Six quantum particles joined as a network of 7 bonds: bounds from springs

Six distinguishable particles of mass 1 move in the three-dimensional continuum at zero total momentum. They are bonded along 13, 14, 15, 23, 24, 34, 46, and H = Σpᵢ²/2mᵢ + Σ_bonds v(r), with ħ = 1. Bound the ground-state energy E for v = −1/√r and v = r⁶.

Bounds are rounded outwards (lower ones down, upper ones up), and the constants in their formulas in the safe direction. Percentages come from the printed numbers.

If the kinetic energy is at least Σap², with each p conjugate to its bond, then E is at least the sum of the lowest levels e(a) of ap² + v. The naive split divides each particle's 1/2m equally among its bonds. Any springs kr²/2 on the bonds give a split that wastes nothing: if their ground state has ⟨r²⟩ = (3/2)D on a bond, then a = kD²/2 and p = Σₗ⟨rₗ·r⟩pₗ/⟨r²⟩ (optimized Hall–Post). In the tables D, a and e are rounded down in turn, and sums count each bond of a row. For k = 1 the normal modes' z = ω² solve (z² − 5z + 3)(z³ − 9z² + 23z − 16) = 0, and are 0.697, 1.14, 2.75, 4.30, 5.11, so Σω = ΣD ≈ 7.895.
bonds | naive a | D | a
13 | 1/6 + 1/6 = 1/3 | 1.06732 | 0.56958
14 | 1/6 + 1/8 = 7/24 | 1.03968 | 0.54046
15 | 1/6 + 1/2 = 2/3 | 1.32599 | 0.87912
23 | 1/4 + 1/6 = 5/12 | 1.10199 | 0.60719
24 | 1/4 + 1/8 = 3/8 | 1.07837 | 0.58144
34 | 1/6 + 1/8 = 7/24 | 0.97556 | 0.47585
46 | 1/8 + 1/2 = 5/8 | 1.30639 | 0.85332

For v = −1/√r, scaling gives e(a) ≥ −0.438042/a^(1/3). The best springs obey k ∝ 1/D^(5/4), solved by iteration (0.04 s) and rounded.
bond | naive e | e at k = 1 | tuned k | D | a | e
13 | −0.6318 | −0.52845 | 0.86 | 1.1507 | 0.5693 | −0.52853
14 | −0.6606 | −0.53777 | 0.89 | 1.1235 | 0.5617 | −0.53091
15 | −0.5015 | −0.45727 | 0.45 | 1.9327 | 0.8404 | −0.46419
23 | −0.5865 | −0.51730 | 0.82 | 1.1981 | 0.5885 | −0.52272
24 | −0.6075 | −0.52483 | 0.84 | 1.1748 | 0.5796 | −0.52538
34 | −0.6606 | −0.56109 | 1 | 1.0226 | 0.5228 | −0.54376
46 | −0.5124 | −0.46183 | 0.48 | 1.8429 | 0.8151 | −0.46894
Summing over bonds gives E ≥ −4.1609 (naive), −3.58854 (k = 1) and −3.58443 (tuned k). Parabolas α + 0.0379 kr²/2 that touch v lie above it, so envelope theory gives Σα + (3/2)Σω ≤ −4.9172 + 10.1040 × √0.0379, and E ≤ −2.9501. A Gaussian with variances sD has ⟨H⟩ ≤ 2.5260/s − 5.6366/s^(1/4), so E ≤ −3.4800 at s = 2.18. Write it as exp(−ρ²/4s). Any function of this hyperradius ρ sees at most −0.67360∇² − 10.856/√ρ in 15 dimensions, the operator that reproduces those terms, so E ≤ −3.5027. A sum of 50 Gaussians reaches −3.5493 (12 s).
Thus −3.58443 ≤ E ≤ −3.5493. Relative to the best upper bound, the three splits fall short by 17%, 1.1% and 0.99%, and the envelope misses by 17%. Tuning the springs closes 10% of the gap left at k = 1.

For v = r⁶, scaling gives e(a) ≥ 4.33859 a^(3/4). The best springs obey k ∝ D², solved by iteration (0.04 s) and rounded.
bond | naive e | e at k = 1 | tuned k | D | a | e
13 | 1.903 | 2.8445 | 0.8 | 1.19938 | 0.57540 | 2.8663
14 | 1.721 | 2.7347 | 0.77 | 1.17282 | 0.52957 | 2.6933
15 | 3.200 | 3.9389 | 1 | 1.33592 | 0.89234 | 3.9833
23 | 2.250 | 2.9842 | 0.84 | 1.22106 | 0.62621 | 3.0541
24 | 2.079 | 2.8888 | 0.81 | 1.20087 | 0.58404 | 2.8985
34 | 1.721 | 2.4857 | 0.7 | 1.11935 | 0.43853 | 2.3380
46 | 3.049 | 3.8519 | 0.99 | 1.32488 | 0.86887 | 3.9044
Summing over bonds gives E ≥ 15.923 (naive), 21.7287 (k = 1) and 21.7379 (tuned k). Parabolas α + 4.91 kr²/2 that touch v lie below it, so envelope theory gives Σα + (3/2)Σω ≥ −8.086 + 10.938 × √4.91, and E ≥ 16.150. A Gaussian with variances sD has ⟨H⟩ ≤ 2.7346/s + 1365.4 s³, so E ≤ 22.684 at s = 0.161. Functions of its hyperradius see at most −0.72923∇² + 0.28182 ρ⁶ in 15 dimensions, so E ≤ 22.364. A sum of 50 Gaussians reaches 21.960 (3.3 s).
Thus 21.7379 ≤ E ≤ 21.960. Relative to the best upper bound, the three splits fall short by 27%, 1.1% and 1.0%, and the envelope misses by 26%. Tuning the springs closes 4% of the gap left at k = 1.